Seven quantum particles joined as a network of 12 bonds: bounds from springs

Seven distinguishable particles of mass 1 move in the three-dimensional continuum at zero total momentum. They are bonded along 12, 14, 15, 16, 17, 23, 25, 27, 34, 45, 46, 56, and H = Σpᵢ²/2mᵢ + Σ_bonds v(r), with ħ = 1. Bound the ground-state energy E for v = −1/r and v = r⁴.

Bounds are rounded outwards (lower ones down, upper ones up), and the constants in their formulas in the safe direction. Percentages come from the printed numbers.

If the kinetic energy is at least Σap², with each p conjugate to its bond, then E is at least the sum of the lowest levels e(a) of ap² + v. The naive split divides each particle's 1/2m equally among its bonds. Any springs kr²/2 on the bonds give a split that wastes nothing: if their ground state has ⟨r²⟩ = (3/2)D on a bond, then a = kD²/2 and p = Σₗ⟨rₗ·r⟩pₗ/⟨r²⟩ (optimized Hall–Post). In the tables D, a and e are rounded down in turn, and sums count each bond of a row. For k = 1 the normal modes' z = ω² solve z⁶ − 24z⁵ + 231z⁴ − 1134z³ + 2972z² − 3914z + 2023 = 0, and are 1.68, 1.88, 3.91, 4.65, 5.61, 6.26, so Σω = ΣD ≈ 11.67.
bonds | naive a | D | a
12 | 1/10 + 1/8 = 9/40 | 0.88589 | 0.39240
14 | 1/10 + 1/8 = 9/40 | 0.88969 | 0.39577
15 | 1/10 + 1/8 = 9/40 | 0.86770 | 0.37645
16 | 1/10 + 1/6 = 4/15 | 0.93975 | 0.44156
17 | 1/10 + 1/4 = 7/20 | 1.05014 | 0.55139
23 | 1/8 + 1/4 = 3/8 | 1.09427 | 0.59871
25 | 1/8 + 1/8 = 1/4 | 0.94610 | 0.44755
27 | 1/8 + 1/4 = 3/8 | 1.06760 | 0.56988
34 | 1/4 + 1/8 = 3/8 | 1.09486 | 0.59935
45 | 1/8 + 1/8 = 1/4 | 0.91352 | 0.41725
46 | 1/8 + 1/6 = 7/24 | 0.96541 | 0.46600
56 | 1/8 + 1/6 = 7/24 | 0.95933 | 0.46015

For v = −1/r, scaling gives e(a) = −0.25/a. The best springs obey k ∝ 1/D^(3/2), solved by iteration (0.06 s) and rounded.
bond | naive e | e at k = 1 | tuned k | D | a | e
12 | −1.1112 | −0.6372 | 0.86 | 1.0176 | 0.4452 | −0.5616
14 | −1.1112 | −0.6317 | 0.92 | 0.9702 | 0.4329 | −0.5776
15 | −1.1112 | −0.6641 | 1 | 0.9184 | 0.4217 | −0.5929
16 | −0.9375 | −0.5662 | 0.85 | 1.0240 | 0.4456 | −0.5611
17 | −0.7143 | −0.4534 | 0.55 | 1.3659 | 0.5130 | −0.4874
23 | −0.6667 | −0.4176 | 0.47 | 1.5154 | 0.5396 | −0.4634
25 | −1.0000 | −0.5586 | 0.79 | 1.0750 | 0.4564 | −0.5478
27 | −0.6667 | −0.4387 | 0.52 | 1.4190 | 0.5235 | −0.4776
34 | −0.6667 | −0.4172 | 0.48 | 1.4981 | 0.5386 | −0.4642
45 | −1.0000 | −0.5992 | 0.89 | 0.9950 | 0.4405 | −0.5676
46 | −0.8572 | −0.5365 | 0.79 | 1.0740 | 0.4556 | −0.5488
56 | −0.8572 | −0.5434 | 0.82 | 1.0472 | 0.4496 | −0.5561
Summing over bonds gives E ≥ −10.6999 (naive), −6.4638 (k = 1) and −6.4061 (tuned k). Parabolas α + 0.146 kr²/2 that touch v lie above it, so envelope theory gives Σα + (3/2)Σω ≤ −8.5315 + 14.8791 × √0.146, and E ≤ −2.8462. A Gaussian with variances sD has ⟨H⟩ ≤ 3.7198/s − 8.9934/√s, so E ≤ −5.4358 at s = 0.684. Write it as exp(−ρ²/4s). Any function of this hyperradius ρ sees at most −0.82663∇² − 36.539/ρ in 18 dimensions, the operator that reproduces those terms, so E ≤ −5.5886.
Thus −6.4061 ≤ E ≤ −5.5886. Relative to the best upper bound, the three splits fall short by 91%, 16% and 15%, and the envelope misses by 49%. Tuning the springs closes 7% of the gap left at k = 1.

For v = r⁴, scaling gives e(a) ≥ 3.79967 a^(2/3). The best springs obey k ∝ D, solved by iteration (0.06 s) and rounded.
bond | naive e | e at k = 1 | tuned k | D | a | e
12 | 1.405 | 2.03656 | 0.84 | 0.93781 | 0.36938 | 1.95611
14 | 1.405 | 2.04820 | 0.85 | 0.94811 | 0.38203 | 2.00052
15 | 1.405 | 1.98099 | 0.84 | 0.93046 | 0.36361 | 1.93569
16 | 1.574 | 2.20329 | 0.9 | 0.99413 | 0.44473 | 2.21382
17 | 1.887 | 2.55496 | 0.97 | 1.07749 | 0.56307 | 2.59092
23 | 1.975 | 2.69912 | 1 | 1.10676 | 0.61245 | 2.74026
25 | 1.507 | 2.22317 | 0.9 | 0.99786 | 0.44807 | 2.22489
27 | 1.975 | 2.61176 | 0.98 | 1.08962 | 0.58176 | 2.64794
34 | 1.975 | 2.70105 | 1 | 1.10892 | 0.61485 | 2.74742
45 | 1.507 | 2.12166 | 0.87 | 0.97064 | 0.40983 | 2.09643
46 | 1.671 | 2.28386 | 0.91 | 1.01591 | 0.46959 | 2.29557
56 | 1.671 | 2.26470 | 0.91 | 1.01252 | 0.46646 | 2.28536
Summing over bonds gives E ≥ 19.957 (naive), 27.72932 (k = 1) and 27.73493 (tuned k). Parabolas α + 3.54 kr²/2 that touch v lie below it, so envelope theory gives Σα + (3/2)Σω ≥ −7.886 + 16.780 × √3.54, and E ≥ 23.685. A Gaussian with variances sD has ⟨H⟩ ≤ 4.1952/s + 186.46 s², so E ≤ 28.085 at s = 0.224. Functions of its hyperradius see at most −0.93227∇² + 0.51795 ρ⁴ in 18 dimensions, so E ≤ 27.992.
Thus 27.73493 ≤ E ≤ 27.992. Relative to the best upper bound, the three splits fall short by 29%, 0.94% and 0.92%, and the envelope misses by 15%. Tuning the springs closes 2% of the gap left at k = 1.